Weighted clusters for the SU(4) Heisenberg model on the simplex-decorated hyperoctagon lattice, J = (1, 1)

SU(4) spins, each with four colours, sit on the infinite hyperoctagon lattice with every site replaced by a fully connected group of sites, one for each of its bonds. Its 3D cell has twelve sites (A1 to A12), and A11(0,0,1) is A11 shifted by (0,0,1) cells. Each cell's 18 bonds form two symmetry classes:
class 1, J₁ = 1: A1–A9, A1–A11, A2–A3, A2–A4, A3–A4, A5–A7, A5–A8, A6–A10, A6–A12, A7–A8, A9–A11, A10–A12 (making triangles)
class 2, J₂ = 1: A1–A2, A3–A5, A4–A6, A7–A11(0,0,1), A8–A10(−1,0,0), A9–A12(0,1,0) (making dimers)
H = Σ J Pᵢⱼ counts each bond once. Pᵢⱼ swaps two sites' colours. Bound the ground-state energy per site, e.

Bounds are rounded outwards (lower ones down, upper ones up). Unless stated otherwise, gaps and percentages come from the printed numbers.

Let p₁, p₂ be the means of ⟨P⟩ over each class. Then e = p₁ + 0.5 p₂. The contents of Young diagrams with at most four rows show p₁ ≥ −1 on a bond and p₂ ≥ −1 on a bond. Multiplying by 1 and 0.5 and summing gives e ≥ −1.5000.

Any state bounds e from above. These repeat a unit along the given cell vectors, perhaps with commuting or disjoint gates on top, so that interval arithmetic can evaluate them on the infinite lattice.
optimized unit | repeated by | e ≤
twelve unentangled spins | (1,0,0) (0,1,0) (0,0,1) | 10⁻⁶
two 6-site clusters | (1,0,0) (0,1,0) (0,0,1) | −0.9579
two 6-site clusters joined by four 2-site gates | (1,0,0) (0,1,0) (0,0,1) | −0.9951

For Anderson's cluster bound, spread one cell's total couplings, 12 for p₁ and 6 for p₂, over the matching terms in a cluster, to make an operator W. Averaged over its symmetry copies, ⟨W⟩ = 12e in the ground state, so e ≥ λ/12 for its lowest eigenvalue λ. The weights can be tuned, and other terms added with weights that cancel over equivalent places, since neither changes that average. These are five of 24 clusters tried with tuned weights, each the best trade-off of bound and simplicity in its size range, except IV, picked as a weaker contrast:
I, a class-2 bond with three of its four neighbours: A1, A2, A3, A4, A9
II, a class-2 bond with its four neighbours and one further site: A1, A2, A3, A4, A9, A11, A5
III, A1 with its three neighbours and four further sites: A1, A2, A9, A11, A3, A4, A7(0,0,−1), A12(0,1,0)
IV, a class-1 bond with two of its three neighbours and four further sites: A1, A9, A2, A12(0,1,0), A4, A6(0,1,0), A6, A4(0,1,0)
V, A1 with its three neighbours and six further sites: A1, A2, A9, A11, A7(0,0,−1), A12(0,1,0), A8(0,0,−1), A10(0,1,0), A5(0,0,−1), A6(0,1,0)

The table has certified lower bounds on e, with the number of free weights in brackets. The gap is from a row's best bound to the best trial state's energy, relative to 1.3701, that state's depth below the infinite-temperature energy 0.375.
cluster | sites | bonds by class | equal weights | tuned weights | added pair terms | added three-site terms | gap | seconds
I | 5 | 4+1 | −1.3232 | −1.2774 (3) | −1.2693 (5) | −1.2693 (9) | 20% | 0.2
II | 7 | 6+2 | −1.2746 | −1.1496 (6) | −1.1432 (13) | −1.1418 (31) | 11% | 0.8
III | 8 | 6+3 | −1.2156 | −1.1342 (4) | −1.1278 (8) | −1.1252 (20) | 9.5% | 1
IV | 8 | 3+4 | −1.3621 | −1.3218 (2) | −1.3218 (6) | −1.3218 (16) | 24% | 0.6
V | 10 | 9+3 | −1.2160 | −1.1247 (5) | −1.1224 (14) | not run | 9.3% | 5
On V, tuned weights close 41% of the gap from −1.2160 and added pair terms 1.0%. The 7 sites of II beat the 8 of IV by 0.18.

Number the sites of V from 1 to 10. Each row's terms share its weight evenly.
for | terms | equal weight | mean in a ground state of that W | tuned weight
p₁ | 1–3, 1–4 | 8/3 | −0.671 | 3.6
p₁ | 3–4 | 4/3 | −0.555 | 3.6
p₁ | 5–7, 6–8 | 8/3 | −0.944 | 2.8
p₁ | 5–9, 6–10 | 8/3 | −0.944 | 2.8
p₁ | 7–9, 8–10 | 8/3 | −1.000 | −0.8
p₂ | 1–2 | 2 | −0.927 | 0.8
p₂ | 3–6, 4–5 | 4 | −0.627 | 5.2
Equal weights let p₁ be −1.000 on 7–9 but −0.555 on the equivalent 3–4. Tuning gives these two terms the weights −0.40 and 3.6, and both means become −0.856 in a mixture of the tuned W's lowest states. For the Young diagrams [3,3,2,2], [4,2,2,2], [4,3,2,1], [3,3,3,1], [5,2,2,1], W's lowest levels are −13.5023, −13.4162, −13.3043, −13.3011, −13.1013, and no other sector goes below the least of them. With these rounded weights, interval Cholesky factorization proves W ≥ −13.5023, so e ≥ −1.1252. The table's −1.1247 comes from a separate certificate, with the weights tuned to seven decimals.

That optimum still tells apart operators that the lattice makes equivalent. Added terms equalize the sets (a), (b) and (c) in turn, each the best of up to four tried, using six of the nine further free weights.
set | added terms | mean just before its turn | weight
(a) | P on 1–5, 1–6 | −0.014 | −0.62
(a) | P on 2–3, 2–4 | −0.053 | −0.62
(a) | P on 3–5, 4–6 | −0.015 | 0.12
(a) | P on 3–8, 4–7 | −0.007 | 0.56
(a) | P on 3–10, 4–9 | −0.007 | 0.56
(b) | P on 1–9, 1–10 | 0.313 | −0.28
(b) | P on 3–7, 4–8 | 0.343 | 0.28
(c) | P on 1–7, 1–8 | 0.269 | −0.28
(c) | P on 3–9, 4–10 | 0.316 | 0.28
The seven earlier weights are now 6.08, 3.18, 1.62, 1.63, −0.51, 1.53, 4.47. With this rounding, W ≥ −13.4708, so e ≥ −1.1226, a gain of 0.0026. With unrounded weights, the three steps bring 54%, 15% and 31% of the gain. The table's −1.1224 comes from a separate certificate, with all 14 free weights tuned to seven decimals.

The best lower bound is the table's entry for V with added pair terms, whose certificate isn't printed. So −1.1224 ≤ e ≤ −0.9951, which is 0.9951 to 1.1224 below the unentangled state's 0.
uncertified mean | optimum of cluster V | best trial state | difference × coefficient in e
p₁ | −0.8533 | −0.8867 | −0.0334
p₂ | −0.5380 | −0.2170 | 0.1605
The last column adds up to 0.1271, which differs from cluster V's gap of 0.1273 owing to rounding.

Retuning cluster III, without added terms, at other values of J₂ gives these bounds, beside its uncertified means:
J₂ | e ≥ | p₁ | p₂
0.25 | −0.9988 | −0.99 | −0.10
0.5 | −1.0251 | −0.95 | −0.30
0.75 | −1.0715 | −0.91 | −0.44
1.25 | −1.2084 | −0.82 | −0.63
1.5 | −1.2905 | −0.78 | −0.68
2 | −1.4712 | −0.71 | −0.76
Used as a trial state at another J₂, the original ground state has energy e + (0.5 p₂)(J₂ − 1), which can't be below that row's bound. Since e ≤ −0.9951, J₂ = 2 gives p₂ ≥ (−1.4712 + 0.9951)/0.5 ≥ −0.953 and J₂ = 0.25 gives p₂ ≤ (−0.9988 + 0.9951)/(−0.375) ≤ 0.010.